Bounds on ground-state correlations in the infinite-U Hubbard model on the cross-linked ladder at n = 5/8

Spin-½ electrons move on an infinite one-dimensional lattice with sites A and B in each cell, and the operators c are projected so that no site is doubly occupied. Each cell's bonds, with the far end's cell offset in brackets, are of three types:
  α (legs): A–A(1), B–B(1), with t = −1
  β (rungs): A–B, with t = −0.5
  γ (diagonals): A–B(1), B–A(1), with t = 0.2
Each site has five bonds.

  H = −Σ_bonds t T_ij,

with T_ij = Σ_σ (c†_iσ c_jσ + h.c.) and n_i = n_i↑ + n_i↓. There are n = 5/8 electrons per site, or 5/4 per cell, and e is the ground-state energy per site. What can be proved about ⟨S(A0)·S(B0)⟩ and ⟨T(A0,B1)⟩, with S_i the spin at i, and about other local means, in any ground state averaged over the translations and point symmetries of H? Sites are named by position, so B1 is site B of cell 1.

Bounds and proved ranges are rounded outwards (lower ends down, upper ends up), and a tiny safety margin can shift even round values. Percentages and ratios come from the printed numbers.

Averaging also over spin rotations changes none of the means bounded here. The state's expectation values (moments) have the given density, and obey four more kinds of constraint. Minimizing and maximizing a mean over all symmetric moments that do so is a semidefinite program, whose dual certifies the range.

Positivity: ⟨O†O⟩ ≥ 0 for every O on one bond, and for all linear combinations of the following. Operators are taken from windows: those of radius 0 to 3, counted in bonds, around the sites A0 B0 A1 B1 A2 hold 5, 10, 14 and 18 sites. The largest supplies c_i. That of radius 0 supplies S_i; n_i; c†_i c_j; c_i c_j; ñ_i c_j; S_i c_j; S_i S_j; S_i c_l; ñ_i c_l; ñ_i ñ_j c_k. Here a pair i, j is a bond; a triple i, j, k is any three connected sites; l is two bonds from i; ñ_i = n_i − 2/3. Adjoints and all spin components are included. Positivity is also imposed for all O on the sites A0 B0 A1 B1. These involve 493 moments and give e ≥ −0.7307.

Energy: a ground state lies below every trial state. Uncorrelated sites, filled at random, have energy 0. A Fermi sea with one fixed spin direction on each site (a net spin of 0.31 per site) gives e ≤ −0.5986. Matrix-product states of bond dimension 16, 40 and 100 give e ≤ −0.6436, −0.6550 and −0.6573. So the moments' energy is held below −0.6573.

Stationarity: ⟨[H, O]⟩ = 0 for every number-conserving O. A search among O of low degree gave six independent equations with no new moments.

Stability: the state is a ground state of H − μN for some chemical potential μ, so ⟨O†[H − μN, O]⟩ ≥ 0. This is imposed for linear combinations of one-site operators from the window of radius 0. Since μ is unknown, they have to conserve N. For Hermitian O it is the sum rule ⟨[O, [H, O]]⟩ ≥ 0:
  O = n(A0) gives −0.5⟨T(A0,B0)⟩ − 2⟨T(A0,A1)⟩ + 0.4⟨T(A0,B1)⟩ ≥ 0.

The table has the proved ranges as constraints are added, and then as some are weakened again.
constraints | ⟨S(A0)·S(B0)⟩ | ⟨T(A0,B1)⟩ | seconds
single bonds and energy | −0.469 to 0.157 | −0.751 to 0.751 | <0.1
positivity and energy | −0.327 to 0.105 | −0.091 to 0.327 | 3
+ stationarity | −0.312 to 0.104 | −0.091 to 0.326 | 3
+ stability | −0.312 to 0.104 | −0.091 to 0.326 | 3
all four, with the mean-field ceiling −0.5986 | −0.337 to 0.115 | −0.182 to 0.404 | 3
no energy ceiling | −0.469 to 0.157 | −0.578 to 0.650 | 3
no energy ceiling and no stability | −0.469 to 0.157 | −0.650 to 0.650 | 2
For ⟨S(A0)·S(B0)⟩, stationarity narrows the range by 3.7%. With no ceiling it is 1.5 times as wide. For ⟨T(A0,B1)⟩, stationarity narrows the range hardly at all. With no ceiling it is 2.9 times as wide, and there stability cuts 5.5% of the range.

With all constraints, the proved ranges are these, beside uncertified values.
mean | bonds apart | proved range | best trial state | mean field
⟨T(A0,B1)⟩ | 1 | −0.091 to 0.326 | 0.194 | −0.046
⟨T(A0,B0)⟩ | 1 | −0.581 to 0.031 | −0.366 | −0.121
⟨T(A0,A1)⟩ | 1 | −0.650 to −0.464 | −0.527 | −0.578
⟨T(A0,A2)⟩ | 2 | −0.367 to 0.367 | −0.140 | −0.209
⟨T(B0,A2)⟩ | 2 | −0.287 to 0.412 | 0.107 | 0.084
⟨S(A0)·S(B0)⟩ | 1 | −0.312 to 0.104 | −0.238 | 0.097
⟨S(A0)·S(B1)⟩ | 1 | −0.235 to 0.096 | −0.114 | 0.098
⟨S(A0)·S(A1)⟩ | 1 | −0.187 to 0.076 | 0.020 | 0.077
⟨S(A0)·S(A2)⟩ | 2 | −0.278 to 0.113 | 0.015 | 0.095
⟨S(B0)·S(A2)⟩ | 2 | −0.324 to 0.122 | −0.023 | 0.097
⟨n(A0) n(B1)⟩ | 1 | 0.321 to 0.443 | 0.382 | 0.390
⟨n(A0) n(B0)⟩ | 1 | 0.303 to 0.446 | 0.374 | 0.387
⟨n(A0) n(A1)⟩ | 1 | 0.257 to 0.369 | 0.323 | 0.307
⟨n(B0) n(A2)⟩ | 2 | 0.282 to 0.494 | 0.387 | 0.389
⟨n(A0) n(A2)⟩ | 2 | 0.276 to 0.480 | 0.380 | 0.380

The sign of the spin correlation is left open for ⟨S(A0)·S(B0)⟩, ⟨S(A0)·S(B1)⟩, ⟨S(A0)·S(A1)⟩, ⟨S(A0)·S(A2)⟩ and ⟨S(B0)·S(A2)⟩. The ranges exclude the mean-field value of ⟨S(A0)·S(B1)⟩ and ⟨S(A0)·S(A1)⟩. The energy itself is known to 11% of the 0.6573 gained over the uncorrelated sites: −0.7307 ≤ e ≤ −0.6573.